Bounds on the addition energy of an 11-site piece of the triangular lattice in the Hubbard model

The sites, with one orbital each, lie on a triangular grid:

             1
   2   3   4
 5       6   7   8
   9  10      11

The 14 nearest-neighbour bonds are 2–3–4, 6–7–8, 9–10, 1–4, 2–5, 3–6, 4–6, 4–7, 5–9, 6–10, 7–11 and 8–11. The Hamiltonian is H = −t Σ hᵢⱼ + U Σ nᵢ↑nᵢ↓, where hᵢⱼ = Σσ (c†ᵢσ cⱼσ + h.c.) hops along a bond. Here t = 1 and U = 3, so energies are in units of t.

E(N) is the lowest energy of this finite lattice model with N electrons and any spin. We bound Δ = E(14) + E(12) − 2E(13).

Bounds are rounded outwards (lower ones down, upper ones up). Differences and percentages come from the printed numbers.

The one-electron levels are −3.0615, −1.8523, −1.4142, −1, −0.4250, 0.4863, 0.8732, 1, 1.4142, 1.7667 and 2.2126, so 13 free electrons leave an open shell, with one in the orbital at 0.8732. Site by site, the frontier orbital is (0.25, 0.39, −0.49, −0.22, 0.15, 0.25, 0.18, −0.10, −0.52, 0.31, −0.10) at 0.8732.

energy | N = 12 | N = 13 | N = 14 | second difference
free electrons | −14.5334 | −13.6602 | −12.7870 | 0.0000
least interaction energy | 3 | 6 | 9 | 0
best determinant found (upper bounds) | −5.101 | −2.560 | 0.104 | 0.123
Lanczos vector (upper bounds) | −6.177 | −3.552 | −0.727 | 0.200

The Lanczos vectors have spins 0, 1/2 and 0. To prove Δ > 0, lower bounds on E(12) and E(14) must add up to more than 2×(−3.552) = −7.104. For each N we minimize ⟨H⟩ over moments for which ⟨A†B⟩ is a positive semidefinite matrix and ⟨A†(Σnᵢ − N)⟩ = 0, averaging over the symmetry (8↔11), and verify the dual solution in interval arithmetic. For N = 13 every multiplet has a member with total Sᶻ = ½, so that is fixed too. Rung 0 draws A and B from 1, cᵢσ, nᵢ, nᵢ↑nᵢ↓, cᵢ↑cᵢ↓ and the spins Sᵢ, and each later rung adds a family, all together with adjoints, spin-rotated images and i ↔ j.

rung | added | most moments | seconds | E(12) ≥ | E(13) ≥ | E(14) ≥ | Δ ≥ | Δ ≤
0 | – | 625 | 0.3 | −11.387 | −7.629 | −3.758 | −8.041 | 8.354
1 | nᵢ↓cᵢ↑ on the 11 sites | 899 | 0.5 | −7.437 | −4.795 | −1.928 | −2.261 | 2.686
2 | Sᶻᵢcⱼ↑ + S⁻ᵢcⱼ↓ on the 14 bonds | 2291 | 6.6 | −6.684 | −4.047 | −1.142 | −0.722 | 1.190
3 | nᵢcⱼ↑ on the 14 bonds | 4440 | 38 | −6.607 | −3.967 | −1.072 | −0.575 | 1.030

No rung decides the sign of Δ, which the trial states put at 0.200. The last brackets on the three energies are 0.430, 0.415 and 0.345 wide, which makes that on Δ 1.605 wide, or 803% of the trial states' |Δ|.

Rung 2 gives these bounds when it is told less about the sector.

rung 2 with | E(12) ≥ | E(13) ≥ | E(14) ≥ | Δ ≥ | Δ ≤
no condition on Sᶻ | −6.684 | −4.058 | −1.142 | −0.722 | 1.212
only ⟨Σnᵢ⟩ = N | −6.684 | −4.058 | −1.142 | −0.722 | 1.212

These are some of the last rung's uncertified moments, with the symmetry-averaged trial states' in brackets.

moment | N = 12 | N = 13 | N = 14
⟨n₁⟩ | 1.147 (1.183) | 1.217 (1.215) | 1.359 (1.338)
⟨n₂⟩ | 1.099 (1.090) | 1.181 (1.134) | 1.282 (1.258)
⟨n₃⟩ | 1.094 (1.114) | 1.177 (1.118) | 1.279 (1.299)
⟨n₄⟩ | 1.066 (1.064) | 1.115 (1.094) | 1.172 (1.145)
⟨n₅⟩ | 1.116 (1.167) | 1.198 (1.250) | 1.286 (1.292)
⟨n₆⟩ | 1.072 (1.078) | 1.130 (1.134) | 1.188 (1.181)
⟨n₇⟩ | 1.079 (1.159) | 1.145 (1.135) | 1.211 (1.212)
Σ⟨nᵢ↑nᵢ↓⟩ | 2.039 (2.227) | 2.749 (2.888) | 3.532 (3.637)

Around other electron numbers, rung 2 gives:

N | E(N) ≥ | E(N) ≤ | Δ ≥ | trial Δ | Δ ≤
9 | −11.279 | −11.031 | – | – | –
10 | −10.370 | −10.044 | 0.060 | 0.684 | 1.336
11 | −8.749 | −8.373 | −0.308 | 0.525 | 1.277
12 | −6.684 | −6.177 | −0.442 | 0.429 | 1.443
13 | −4.047 | −3.552 | −0.722 | 0.200 | 1.190
14 | −1.142 | −0.727 | −0.486 | 0.339 | 1.169
15 | 2.107 | 2.437 | −0.309 | 0.420 | 1.080
16 | 5.707 | 6.021 | −0.277 | 0.343 | 0.971
17 | 9.658 | 9.948 | – | – | –